Interstitial ordering on the triangular lattice, with V₁, V₃ and W

The infinite triangular lattice consists of the integer points (x, y), with metric R² = x² + xy + y². Each site has an occupation n = 0 or 1, and H = Σ V nᵢnⱼ + Σ W nᵢnⱼnₖ, counting each pair once, with couplings labelled by symmetry class. The particles model guest atoms in one gallery of a layered host, ignoring any lower symmetry of the host. W acts on every image of the equilateral triangle (0,0), (1,0), (0,1) (2 per site).

class | R² | example | pairs per site
1 | 1 | (0,0) to (1,0) | 3
3 | 4 | (0,0) to (2,0) | 3

Bound the least energy per site E₀ at each filling θ from 0 to 1/2, for (V₁, V₃, W) = (−8, 7, 1).

With spatial averages θ = ⟨n⟩, P = ⟨nᵢnⱼ⟩ and T = ⟨nᵢnⱼnₖ⟩, the energy per site is E = 3V₁P₁ + 3V₃P₃ + 2WT. An inequality that holds in every state of a small cluster can be averaged over all the cluster's symmetry images. That makes it a linear constraint on these moments in any configuration, periodic or not. Below, a, b, c, … are the values on a cluster's sites, in order, and brackets give the classes of their pairs. Coexisting domains of two structures attain the chord between their points (θ, E). Kanamori's method proves a chord to be E₀ by writing E minus the chord as a sum of nonnegative terms.

For (−8, 7, 1), E = −24P₁ + 21P₃ + 2T. A search of periodic cells suggests these structures, with moments (θ, P₁, P₃, T):
I: the empty lattice; (0, 0, 0, 0); E = 0
II: particles only where 2x − 3y ≡ 0, 1, 3, 5, 6, 8, 17 mod 19 (19-site √19×√19 cell); (7/19, 4/19, 1/19, 3/19); E = −69/19
III: particles only where y ≡ 0, 1 mod 4 (4-site cell); (1/2, 1/3, 1/6, 1/4); E = −4

On the 6-site cluster a (0,0), b (1,0), c (2,0), d (0,1), e (1,1), f (0,2), add these lines, whose means follow the arrows:
  bd + be + de → 3P₁
  ac + af + cf → 3P₃
  −(abd + bce + def) − 2bde → −5T
Over 2⁶ states the least sum is 0, so L₁ = 3P₁ + 3P₃ − 5T ≥ 0.
On the sites of L₁, add:
  b + d + e → 3θ
  −(ab + ad + bc + bd + be + ce + de + df + ef) → −9P₁
  ac + af + cf → 3P₃
  abd + bce + bde + def → 4T
Over 2⁶ states the least sum is 0, so L₂ = 3θ − 9P₁ + 3P₃ + 4T ≥ 0.
On the 19-site cluster a (1,−1), b (2,−1), c (3,−1), d (0,0), e (1,0), f (2,0), g (3,0), k (−1,1), l (0,1), m (1,1), o (2,1), p (3,1), r (−1,2), s (0,2), t (1,2), u (2,2), v (−1,3), w (0,3), β (1,3), add:
  12m + 10(e + f + l + o + s + t) + 5(b + d + g + r + u + w) → 102θ
  −5(ab + ad + bc + be + bf + cg + de + dk + dl + ef + el + fg + fo + go + gp + kr + lr + ls + ot + ou + pu + rs + rv + st + sw + tu + tw + uβ + vw + wβ) − 10(ae + cf + kl + op + sv + tβ) − 12(em + fm + lm + mo + ms + mt) → −282P₁
  10(ac + ak + am + cm + cp + km + kv + mp + mv + mβ + pβ + vβ) + 6(et + fs + lo) + 5(bl + bo + df + ds + eg + er + fu + gt + lw + ow + rt + su) → 198P₃
  5(abe + ade + bcf + cfg + dkl + gop + klr + opu + rsv + svw + tuβ + twβ) + 2(efm + elm + fmo + lms + mot + mst) → 72T
Over 2¹⁹ states the least sum is 0, so L₃ = 17θ − 47P₁ + 33P₃ + 12T ≥ 0.
Chord I–II is exact, as E + (69/7)θ = (26/21)L₁ + (55/84)L₂ + (13/28)L₃ ≥ 0.
On a (2,−1), b (0,0), c (1,0), d (2,0), e (3,0), f (0,1), g (1,1), k (2,1), l (−1,2), m (0,2), o (1,2), p (2,2), r (0,3), add:
  c + d + f + k + m + o − (a + b + e + l + p + r) − 2g → −2θ
  2(cg + dg + fg + gk + gm + go) − 2(ac + ad + bc + bf + cd + cf + de + dk + ek + fl + fm + ko + kp + lm + mo + mr + op + or) → −24P₁
  3(co + dm + fk) + 2(af + ak + bd + bm + ce + cl + dp + eo + fr + kr + lo + mp) → 33P₃
  ab + ae + bl + ep + lr + pr − (ck + cm + df + do + fo + km) → 0, in a further class 2, with R² = 3
  acd + bcf + dek + flm + kop + mor − 2(cdg + cfg + dgk + fgm + gko + gmo) → −6T
Over 2¹³ states the least sum is −5, so L₄ = 5 − 2θ − 24P₁ + 33P₃ − 6T ≥ 0.
Chord II–III is exact, as E − (−(14/5)θ − 13/5) = (32/25)L₂ + (13/25)L₄ ≥ 0.

So at chemical potential μ the ground state has θ = 7/19 for −69/7 < μ < −14/5. A linear program at fixed θ also bounds E₀, starting from the range that the one-site moment leaves each term alone (Fréchet's inequalities). The table gives its bound at the θ of II and III as larger clusters are admitted, and the worst gap there, relative to the 7/2 by which III beats a random arrangement with the same θ, which has E = −1/2.

θ | 7/19 | 1/2 | gap
each term alone (Fréchet) | −168/19 | −12 | 229%
plus L on ≤ 6 sites | −42/11 | −57/11 | 34%
plus L on ≤ 13 sites | −69/19 | −4 | 0
plus L on ≤ 19 sites | −69/19 | −4 | 0

The searches whose results were kept took 2 s.